BH₄⁸⁺ as a bow tie, lowest π state: a lower bound from the local energy, built term by term

An electron moves around these fixed nuclei, with positions (x, y, z) in bohr:
  1: charge 5 at (0, 0, 0)
  2: charge 1 at (0.87, 0.4, 0)
  3: charge 1 at (0.87, −0.4, 0)
  4: charge 1 at (−0.87, 0.4, 0)
  5: charge 1 at (−0.87, −0.4, 0)
E is the lowest level that is odd in z. In atomic units, without the constant repulsion between the nuclei, H = −∇²/2 + V, where V is the sum over the nuclei of −(charge)/(distance from the nucleus). The lowest such state is χ = z times a positive function, as it has no nodes beyond those that its symmetry forces. Since ∇²χ = 0, ∇²(χf) = χΔf, where Δf = ∇²f + 2∇χ·∇f/χ.
A variational calculation with many Gaussians gives E ≈ −6.522 (computed). The task is to prove a lower bound without a basis set.

Terms that are alike share a coefficient, and are written as sums:
  Σ is over all the nuclei
  Σ_A is over nucleus 1
  Σ_B is over nuclei 2, 3, 4 and 5
  Σ_K is over the pairs (2, 3) and (4, 5), 0.80 apart
  Σ_L is over the pairs (1, 2), (1, 3), (1, 4) and (1, 5), 0.96 apart
  Σ_T is over the triples (1, 2, 3) and (1, 4, 5)
Inside a sum, a, b and d are the electron's distances from the first, second and third nucleus. So |∇a| = 1 and Δa = 4/a, and c = ∇a·∇b is the cosine of the angle between the directions to the two nuclei. Also r² = x² + y² + z².

The local energy of φ = χ exp(−S) is
  W = Hφ/φ = V + ΔS/2 − |∇S|²/2.
For any state ψ of this symmetry, integration by parts gives ⟨ψ|H − W|ψ⟩ = ∫|∇ψ − ψ∇φ/φ|²/2 ≥ 0, so E ≥ inf W (Barta's inequality). Here S must be finite inside the region. It may have cusps, but no kink across a surface, which would add a delta function to W. W is concave in the coefficients of S, so optimizing them is a convex problem with one constraint for each configuration, and only a few constraints are active. Adding a multiple of f to S changes W at the rate Δf/2 − ∇S·∇f. It can raise the best bound by at most its coefficient times the sum of these rates, weighted by the active constraints' Lagrange multipliers. Limits are for ε → 0⁺. Where W diverges, the constraint is that its leading coefficient is not negative, and the rates are those of that coefficient. The rates use the printed coefficients. Multipliers and optimized values are only computed. The multipliers add up to 1, apart from those where W diverges, and negligible ones are left out. “Proved” means that W ≥ the bound was verified for all configurations by interval arithmetic on boxes, with 1/r as a coordinate far away, and with each pole bounded through its coefficient. Proved bounds are rounded down, and the gaps and their percentages come from the bounds and E as printed.

Start with S = α Σ_A(a) + β Σ_B(a), a product of orbitals on all the nuclei. W's poles at the nuclei must not be negative, so α ≥ 5/2 and β ≥ 1/2. But far away all the ∇a are parallel, so |∇S|² tends to at least 81/4, and the best bound is only −81/8. S needs each cusp only near its own nucleus.

Each new term comes from a scan of simple ones, with additive constants sized from the variational calculation. Every candidate in turn is added, with all the coefficients roughly optimized, and one is picked by how close its bound comes to the computed E, with a penalty for a long formula. The other candidates shown are sampled afterwards, favouring those that gain, but leaving out any that beat it or nearly tie. Pairs of the candidates shown are tried too, though some may be skipped. A pair is kept only if it looks clearly better than those tried that include the term picked and have no tiny coefficient. The search also tries dropping a term that it added earlier, or changing any additive constant in it. These tries are reported only when they are adopted.

Round 1. About 170 candidates are tried for a term γf, including these:
  f = ln(Σ(exp(−2a))), for which, with m for the sum, ∇m = Σ((−2 exp(−2a))∇a), Δm = Σ((4 − 8/a) exp(−2a)) and Δf = Δm/m − |∇m|²/m².
  f = Σ_L(ab/(1 + a + b)), Δf = Σ_L(4a/(b(1 + a + b)) + 4b/(a(1 + a + b)) + 2c/(1 + a + b) − 2a(3 + c)/(1 + a + b)² − 2b(3 + c)/(1 + a + b)² + 4ab(1 + c)/(1 + a + b)³).
  f = ln(10 Σ_A(exp(−1.2a)) + Σ_B(exp(−1.2a))).
  f = Σ_T(abd/(a + b + d)²).
  f = Σ_L(a/(a + b)), Δf = Σ_L(4/(a(a + b)) − 2(3 + c)/(a + b)² − 4a/(b(a + b)²) + 4a(1 + c)/(a + b)³).
With all the coefficients optimized again:
  f | best γ | bound
  ln(Σ(exp(−2a))) | −0.32 | −6.72
  Σ_L(ab/(1 + a + b)) | 0.93 | −6.81
  ln(10 Σ_A(exp(−1.2a)) + Σ_B(exp(−1.2a))) | −1.5 | −6.60
  Σ_T(abd/(a + b + d)²) | 3.3 | −6.91
  Σ_L(a/(a + b)) | no gain (meaning under about 1% of what is left to gain)
Keep ln(10 Σ_A(exp(−1.2a)) + Σ_B(exp(−1.2a))), so that S = α Σ_A(a) + β Σ_B(a) + γ ln(10 Σ_A(exp(−1.2a)) + Σ_B(exp(−1.2a))).
With γ = −1.54, β = 0.15 and α = 0.865, E ≥ −6.598 is proved, which leaves a gap of 0.076 to the computed E.
At the optimum, the active constraints are:
  (1) (0, 0, 0.66), 0.66 from nucleus 1: multiplier 0.89
  (2) (1.24, 0.43, 0), 0.37 from nucleus 2: multiplier 0.11
  (3) (ε, 0, 0), on nucleus 1: εW → 2α − 2.13γ − 5 (to three digits), multiplier 0.041

Round 2. About 160 candidates are tried for a term δf, including these:
  f = Σ_B(√(0.2 + a²)), Δf = Σ_B(5/√(0.2 + a²) − a²/((0.2 + a²)√(0.2 + a²))).
  f = Σ_L(1/(a² + b²)), Δf = Σ_L(−20/(a² + b²)² + 8a²/(a² + b²)³ + 8b²/(a² + b²)³ + 16abc/(a² + b²)³).
  f = x²y²/(2 + r²)², Δf = 2x²/(2 + r²)² + 2y²/(2 + r²)² − 52x²y²/(2 + r²)³ + 24r²x²y²/(2 + r²)⁴.
  f = Σ_B(ln(0.2 + a²)), Δf = Σ_B(10/(0.2 + a²) − 4a²/(0.2 + a²)²).
  f = Σ_B(√(2 + a²)), Δf = Σ_B(5/√(2 + a²) − a²/((2 + a²)√(2 + a²))).
  f = Σ_L(ab/(a + b)), Δf = Σ_L(4a/(b(a + b)) + 4b/(a(a + b)) + 2c/(a + b) − 2a(3 + c)/(a + b)² − 2b(3 + c)/(a + b)² + 4ab(1 + c)/(a + b)³).
  f = Σ_K(ln(a + b)), Δf = Σ_K(4/(a(a + b)) + 4/(b(a + b)) − 2(1 + c)/(a + b)²).
With all the coefficients optimized again:
  f | rates at (1), (2), (3) | weighted sum | best δ | bound
  Σ_B(√(0.2 + a²)) | 0.46, −2.2, 0 | 0.17 | 0.051 | −6.590
  Σ_L(1/(a² + b²)) | 4.5, 4.2, 0 | 4.5 | 0.0064 | −6.569
  x²y²/(2 + r²)² | 0, −0.10, 0 | −0.011 | no gain
  Σ_B(ln(0.2 + a²)) | −1.5, 0.85, 0 | −1.2 | −0.045 | −6.542
  Σ_B(√(2 + a²)) | 0.83, −2.4, 0 | 0.47 | 0.14 | −6.538
  Σ_L(ab/(a + b)) | −0.37, −1.2, 8.0 | −0.13 | −0.015 | −6.595
  Σ_K(ln(a + b)) | −0.53, −0.19, 0 | −0.49 | −0.038 | −6.583
Keep Σ_B(√(2 + a²)), so that S = α Σ_A(a) + β Σ_B(a) + γ ln(10 Σ_A(exp(−1.2a)) + Σ_B(exp(−1.2a))) + δ Σ_B(√(2 + a²)).
With δ = 0.14, γ = −1.844, β = 0.0558 and α = 0.537, E ≥ −6.5389 is proved, which leaves a gap of 0.017.
At the optimum, the active constraints are:
  (1) (0, 0, 0.67), 0.67 from nucleus 1: multiplier 0.64
  (2) (0.7, 0, 0.4), 0.59 from nuclei 2 and 3: multiplier 0.25
  (3) (0, 0, 2.1), 2.1 from nucleus 1: multiplier 0.11
  (4) (ε, 0, 0), on nucleus 1: εW → 2α − 2.13γ − 5 (to three digits), multiplier 0.13

Round 3. About 140 candidates are tried for a term ηf, including these:
  f = Σ_A(ln(0.2 + a)), Δf = Σ_A(4/(a(0.2 + a)) − 1/(0.2 + a)²).
  f = 1/Σ(a), for which, with m for the sum, ∇m = Σ((1)∇a), Δm = Σ(4/a) and Δf = 2|∇m|²/m³ − Δm/m².
  f = 1/(0.2 + r²), Δf = 8r²/(0.2 + r²)³ − 10/(0.2 + r²)².
  f = Σ_L(ln(2 + (a − b)²)), Δf = Σ_L(8(a − b)/(a(2 + (a − b)²)) − 8(a − b)/(b(2 + (a − b)²)) + 4(1 − c)/(2 + (a − b)²) + 8(a − b)²(c − 1)/(2 + (a − b)²)²).
With all the coefficients optimized again:
  f | rates at (1), (2), (3), (4) | weighted sum | best η | bound
  Σ_A(ln(0.2 + a)) | −0.58, −0.68, −1.1, 10 | 0.64 | 0.0048 | −6.5368
  1/Σ(a) | 0.063, −0.045, 0.10, −0.14 | 0.022 | 0.45 | −6.5318
  1/(0.2 + r²) | 4.0, 3.3, 0.60, 0 | 3.5 | 0.0016 | −6.5342
  Σ_L(ln(2 + (a − b)²)) | 1.13, −0.830, 0.513, −5.25 | −0.11 | −0.010 | −6.5376
Keep 1/Σ(a), so that S = α Σ_A(a) + β Σ_B(a) + γ ln(10 Σ_A(exp(−1.2a)) + Σ_B(exp(−1.2a))) + δ Σ_B(√(2 + a²)) + η/Σ(a).
With η = 0.5, δ = 0.08, γ = −1.743, β = 0.0995 and α = 0.6925, E ≥ −6.5321 is proved, which leaves a gap of 0.010.
At the optimum, the active constraints are:
  (1) (0, 0, 0.51), 0.51 from nucleus 1: multiplier 0.52
  (2) (0.7, 0, 0.4), 0.59 from nuclei 2 and 3: multiplier 0.2
  (3) (0, 0, 1.4), 1.4 from nucleus 1: multiplier 0.2
  (4) (1.7, 0.3, 0), 0.84 from nucleus 2: multiplier 0.08

Round 4. About 130 candidates are tried for a term ζf, including these:
  f = Σ_K(ab/(a + b)), Δf = Σ_K(4a/(b(a + b)) + 4b/(a(a + b)) + 2c/(a + b) − 2a(3 + c)/(a + b)² − 2b(3 + c)/(a + b)² + 4ab(1 + c)/(a + b)³).
  f = z²/√(0.2 + r²), Δf = −9z²/((0.2 + r²)√(0.2 + r²)) + 3r²z²/((0.2 + r²)²√(0.2 + r²)) + 6/√(0.2 + r²).
  f = Σ_B(1/(0.2 + a²)), Δf = Σ_B(8a²/(0.2 + a²)³ − 10/(0.2 + a²)²).
  f = Σ_B(1/(2 + a²)), Δf = Σ_B(8a²/(2 + a²)³ − 10/(2 + a²)²).
  f = ln(0.03 Σ_A(exp(−2.5a)) + Σ_B(exp(−2.5a))).
  f = 1/(2 + r²), Δf = 8r²/(2 + r²)³ − 10/(2 + r²)².
With all the coefficients optimized again:
  f | rates at (1), (2), (3), (4) | weighted sum | best ζ | bound
  Σ_K(ab/(a + b)) | 0.39, 0.44, −1.5, −1.8 | −0.15 | −0.022 | −6.5285
  z²/√(0.2 + r²) | −1.7, 1.6, −3.2, 1.7 | −1.1 | −0.0024 | −6.5301
  Σ_B(1/(0.2 + a²)) | 2.7, −11, 3.3, 7.2 | 0.44 | no gain
  Σ_B(1/(2 + a²)) | −0.256, −0.917, 1.06, 0.831 | −0.038 | −0.0064 | −6.5317
  ln(0.03 Σ_A(exp(−2.5a)) + Σ_B(exp(−2.5a))) | 1.0, −4.8, 4.7, 2.6 | 0.71 | 0.0043 | −6.5303
  1/(2 + r²) | −0.33, 0.042, 0.38, 0.35 | −0.059 | −0.046 | −6.5305
Keep Σ_K(ab/(a + b)), so that S = α Σ_A(a) + β Σ_B(a) + γ ln(10 Σ_A(exp(−1.2a)) + Σ_B(exp(−1.2a))) + δ Σ_B(√(2 + a²)) + η/Σ(a) + ζ Σ_K(ab/(a + b)).
With ζ = −0.022, η = 0.5, δ = 0.083, γ = −1.74, β = 0.1028 and α = 0.6949, E ≥ −6.5289 is proved, which leaves a gap of 0.0069.

In all, S = 0.6949 Σ_A(a) + 0.1028 Σ_B(a) − 1.74 ln(10 Σ_A(exp(−1.2a)) + Σ_B(exp(−1.2a))) + 0.083 Σ_B(√(2 + a²)) + 0.5/Σ(a) − 0.022 Σ_K(ab/(a + b))
gives E ≥ −6.5289. The gap is 0.11% of the binding energy, −E.